Bounds on the charge gap of a C₁₀H₁₀ hydrocarbon with one hexagon in the Hubbard model

The molecule is C₁₀H₁₀, with the SMILES C=CC=C1C=CC(=C)C=C1. Its 10 carbons, numbered in that order, have one π orbital each, and the 10 bonds are 1–2–…–8, 9–10, 4–10 and 7–9. The Hamiltonian is H = −Σ tᵢⱼhᵢⱼ + U Σ nᵢ↑nᵢ↓, where hᵢⱼ = Σσ (c†ᵢσ cⱼσ + h.c.) hops along a bond. The hopping tᵢⱼ is 0.9 on 2–3, 4–5, 4–10, 6–7 and 7–9, and 1.1 on the other bonds, with U = 1.

E(N) is the lowest energy of this finite lattice model with N π electrons and any spin. We bound Δ = E(11) + E(9) − 2E(10), the model's ionization energy less its electron affinity.

Bounds are rounded outwards (lower ones down, upper ones up). Differences and percentages come from the printed numbers.

The Hückel levels are ±2.1674, ±1.6567, ±1.1499, ±1.1000 and ±0.3546, so 10 free electrons close a shell below a gap of 0.7092. Atom by atom, the frontier orbitals are (0.41, 0.13, −0.45, −0.25, 0.23, 0.28, −0.16, −0.51, 0.28, 0.23) at −0.3546 and (0.41, −0.13, −0.45, 0.25, 0.23, −0.28, −0.16, 0.51, −0.28, 0.23) at 0.3546. The graph is bipartite, so particle–hole symmetry gives E(11) = E(9) + 1.

energy | N = 9 | N = 10 | N = 11 | second difference
free electrons | −12.5026 | −12.8572 | −12.5026 | 0.7092
least interaction energy | 0 | 0 | 1 | 1
best determinant found (upper bounds) | −10.513 | −10.357 | −9.513 | 0.688
Lanczos vector (upper bounds) | −10.675 | −10.562 | −9.675 | 0.774

The Lanczos vectors have spins 1/2, 0 and 1/2. To prove Δ > 0, lower bounds on E(9) and E(11) must add up to more than 2×(−10.562) = −21.124. For each N we minimize ⟨H⟩ over moments for which ⟨A†B⟩ is a positive semidefinite matrix and ⟨A†(Σnᵢ − N)⟩ = 0, averaging over the symmetry (5↔10, 6↔9), and verify the dual solution in interval arithmetic. For N = 9 and 11 every multiplet has a member with total Sᶻ = ½, so that is fixed too. Rung 0 draws A and B from 1, cᵢσ, nᵢ, nᵢ↑nᵢ↓, cᵢ↑cᵢ↓ and the spins Sᵢ, and each later rung adds a family, all together with adjoints, spin-rotated images and i ↔ j.

rung | added | most moments | seconds | E(9) ≥ | E(10) ≥ | E(11) ≥ | Δ ≥ | Δ ≤
0 | – | 421 | 0.7 | −12.503 | −12.858 | −11.503 | −2.882 | 5.366
1 | nᵢ↓cᵢ↑ on the 10 atoms | 603 | 1.0 | −10.816 | −10.692 | −9.816 | 0.492 | 1.034
2 | Sᶻᵢcⱼ↑ + S⁻ᵢcⱼ↓ on the 10 bonds | 1205 | 4.2 | −10.736 | −10.622 | −9.736 | 0.652 | 0.894
3 | Sᶻᵢcₖ↑ + S⁻ᵢcₖ↓ on the 12 pairs i, k two bonds apart | 2341 | 21 | −10.714 | −10.589 | −9.714 | 0.696 | 0.828
4 | c†ⱼ↓cᵢ↑cᵢ↓ on the 10 bonds | 3567 | 62 | −10.707 | −10.587 | −9.707 | 0.710 | 0.824
5 | c†ᵢσ cⱼσ′ and cᵢσ cⱼσ′ on the 10 bonds | 4253 | 80 | −10.698 | −10.582 | −9.698 | 0.728 | 0.814

Rung 1 is the first to prove Δ > 0. By the last, 10 electrons are favoured over both 9 and 11 for every chemical potential between −10.562 + 10.698 = 0.136 and −9.698 + 10.562 = 0.864. From rung 4 on, the interaction provably widens the free gap of 0.7092. Rung 3 shows that the determinants' 0.688 is too low. The last brackets on the three energies are 0.023, 0.020 and 0.023 wide, which makes that on Δ 0.086 wide, or 11% of the trial states' |Δ|.

Rung 3 gives these bounds when it is told less about the sector.

rung 3 with | E(9) ≥ | E(10) ≥ | E(11) ≥ | Δ ≥ | Δ ≤
no condition on Sᶻ | −10.745 | −10.589 | −9.745 | 0.634 | 0.828
only ⟨Σnᵢ⟩ = N | −10.745 | −10.589 | −9.745 | 0.634 | 0.828

These are some of the last rung's uncertified moments, with the symmetry-averaged trial states' in brackets.

moment | N = 9 | N = 10 | N = 11
⟨n₁⟩ | 0.864 (0.863) | 1.000 (1.000) | 1.136 (1.137)
⟨n₂⟩ | 0.955 (0.957) | 1.000 (1.000) | 1.045 (1.042)
⟨n₃⟩ | 0.816 (0.814) | 1.000 (1.000) | 1.184 (1.186)
⟨n₄⟩ | 0.914 (0.915) | 1.000 (1.000) | 1.086 (1.085)
⟨n₅⟩ | 0.936 (0.937) | 1.000 (1.000) | 1.064 (1.063)
⟨n₆⟩ | 0.921 (0.921) | 1.000 (1.000) | 1.079 (1.079)
⟨n₇⟩ | 0.939 (0.942) | 1.000 (1.000) | 1.061 (1.058)
Σ⟨nᵢ↑nᵢ↓⟩ | 1.612 (1.655) | 2.053 (2.090) | 2.612 (2.655)

For other values of U rung 3 gives:

U | E(9) | E(10) | E(11) | Δ ≥ | trial Δ | Δ ≤
2 | [−9.312, −9.187] | [−8.756, −8.674] | [−7.312, −7.187] | 0.724 | 0.974 | 1.138
4 | [−7.408, −7.087] | [−6.171, −6.009] | [−3.408, −3.087] | 1.202 | 1.844 | 2.168
8 | [−5.539, −5.029] | [−3.604, −3.467] | [2.461, 2.971] | 3.856 | 4.876 | 5.150
16 | [−4.220, −3.652] | [−1.876, −1.813] | [11.780, 12.348] | 11.186 | 12.322 | 12.448